14 strictly correlated electrons in an exponential dot with an exponential core

In the continuous plane, 14 electrons have a density ρ that is the sum of a part ∝ exp(−2r), holding 3, and a part ∝ exp(−r), holding 11. Pairs at distance d repel with w = 1/√(d² + 1). V is the least mean repulsion of any plan, a joint distribution of the 14 positions with density ρ.

Bounds on V are rounded outwards (lower ones down, upper ones up), and percentages come from the printed numbers.

A first bound uses only ∫r²ρ = 3·1.5 + 11·6 = 70.5. As Σ_{i<j} d² = 14Σ|r_i|² − |Σr_i|², the mean d² of the 91 pairs is at most (2/13)·70.5 ≈ 10.8, and since w is falling and convex in d², V is at least 91 times w at that d²: V ≥ 26.4.

Upper bounds. The mean number N(r) within r is 1, 2, … at r = 0.349, 0.538, 0.710, 0.880, 1.06, 1.24, 1.44, 1.67, 1.93, 2.23, 2.62, 3.15, 4.02. Cut ρ into 2800 thin annuli of equal weight, deal them into 200 equally likely configurations, optimize each one's angles and rotate it at random. Placing electrons at N(r) = t, 1 + t, 2 + t, … for 0 < t < 1 gives V ≤ 37.4620, the zigzag t, 2 − t, 2 + t, 4 − t, 4 + t, … gives 37.4332, and annealing the deal gives 37.4248 (8 s).

Lower bounds. Suppose w ≥ g = u(r) + u(r′) + Σ_{l≤L} K_l(r, r′) cos lθ at all radii and mutual angles θ, where each kernel K_l is positive semidefinite. Summed over all pairs and self-pairs, its term is a sum of squared multipole moments, which average at least those of ρ (zero for l > 0). So V ≥ 13∫ρu + ½∬ρρK₀ − ½Σ∫ρK_l(r, r). A semidefinite program finds g in 20 radial splines, and interval arithmetic checks it everywhere, lowering it slightly where needed. Gaps to the best plan are relative to its repulsion:
L | unknowns | V ≥ | gap | time | g at r = r′ = 1.4
0 | 210 | 29.9367 | 20% | 6 s | 0.336
1 | 420 | 35.6240 | 4.8% | 11 s | 0.449 + 0.151 cos θ
2 | 630 | 36.9670 | 1.2% | 11 s | 0.495 + 0.208 cos θ + 0.050 cos 2θ
3 | 840 | 37.3192 | 0.28% | 9 s | 0.515 + 0.236 cos θ + 0.070 cos 2θ + 0.017 cos 3θ
4 | 1050 | 37.4020 | 0.061% | 10 s | 0.524 + 0.249 cos θ + 0.080 cos 2θ + 0.025 cos 3θ + 0.006 cos 4θ
6 | 1470 | 37.4142 | 0.028% | 12 s | 0.528 + 0.255 cos θ + 0.085 cos 2θ + 0.028 cos 3θ + 0.008 cos 4θ + 0.002 cos 5θ
8 | 1890 | 37.4145 | 0.028% | 20 s | 0.528 + 0.255 cos θ + 0.085 cos 2θ + 0.028 cos 3θ + 0.008 cos 4θ + 0.002 cos 5θ
Terms of g under 0.0005 in size are left out.

So 37.4145 ≤ V ≤ 37.4248. What follows is uncertified.

The bound's derivative approximates the Kantorovich potential v = δV/δρ; a trap −v would balance the repulsion. The last three columns are averages over the best plan, for an electron at r and for the count within r:
r | N(r) | ρ | v − v(5.9) | outward force | distance to nearest neighbour | count's variance
0.14 | 0.20 | 3.0 | 5.39 | 0.29 | 0.64 | 0.2
0.26 | 0.60 | 2.5 | 5.34 | 0.53 | 0.65 | 0.2
0.54 | 2.01 | 1.7 | 5.13 | 1.0 | 0.66 | 0.4
0.79 | 3.47 | 1.2 | 4.84 | 1.3 | 0.70 | 0.2
1 | 4.69 | 0.90 | 4.54 | 1.5 | 0.86 | 0.5
1.3 | 6.30 | 0.62 | 4.08 | 1.6 | 1.0 | 0.3
1.6 | 7.71 | 0.43 | 3.61 | 1.6 | 1.2 | 0.4
2 | 9.26 | 0.27 | 3.00 | 1.4 | 1.5 | 0.5
2.4 | 10.46 | 0.17 | 2.45 | 1.3 | 1.7 | 0.3
3.1 | 11.92 | 0.083 | 1.67 | 0.97 | 2.1 | 0.5
4.6 | 13.38 | 0.018 | 0.569 | 0.54 | 3.2 | 0.2
5.9 | 13.79 | 0.0048 | 0 | 0.35 | 4.3 | 0.2

How closely the rounded series for g follow w at r = r′ = 1.4 (rounded and not yet lowered, they can slightly exceed it):
θ | w | L = 1 | L = 2 | L = 4 | L = 8
15° | 0.939 | 0.595 | 0.739 | 0.854 | 0.872
30° | 0.810 | 0.580 | 0.700 | 0.777 | 0.786
45° | 0.682 | 0.556 | 0.642 | 0.676 | 0.679
60° | 0.581 | 0.525 | 0.574 | 0.581 | 0.582
75° | 0.506 | 0.488 | 0.506 | 0.504 | 0.507
90° | 0.451 | 0.449 | 0.445 | 0.450 | 0.451
105° | 0.410 | 0.410 | 0.398 | 0.411 | 0.410
120° | 0.381 | 0.374 | 0.366 | 0.382 | 0.381
150° | 0.347 | 0.318 | 0.340 | 0.345 | 0.347
180° | 0.336 | 0.298 | 0.337 | 0.336 | 0.336

Each program's dual is a relaxed pair distribution. In any plan 14 + 2⟨Σ_{i<j} cos lθ⟩ is a mean square, but these distributions need to keep it nonnegative only for l ≤ L:
l | L = 1 | L = 2 | L = 4 | L = 8 | plan
1 | 0.1 | 0.5 | 0.1 | 0.1 | 0.1
2 | −160 | 0.5 | 1.9 | 1.6 | 1.5
3 | 52 | −143 | 1.2 | 2.5 | 1.3
4 | 168 | 65 | 5 | 4 | 5
5 | −41 | 24 | −58 | 11 | 7
6 | −113 | 128 | 79 | 15 | 6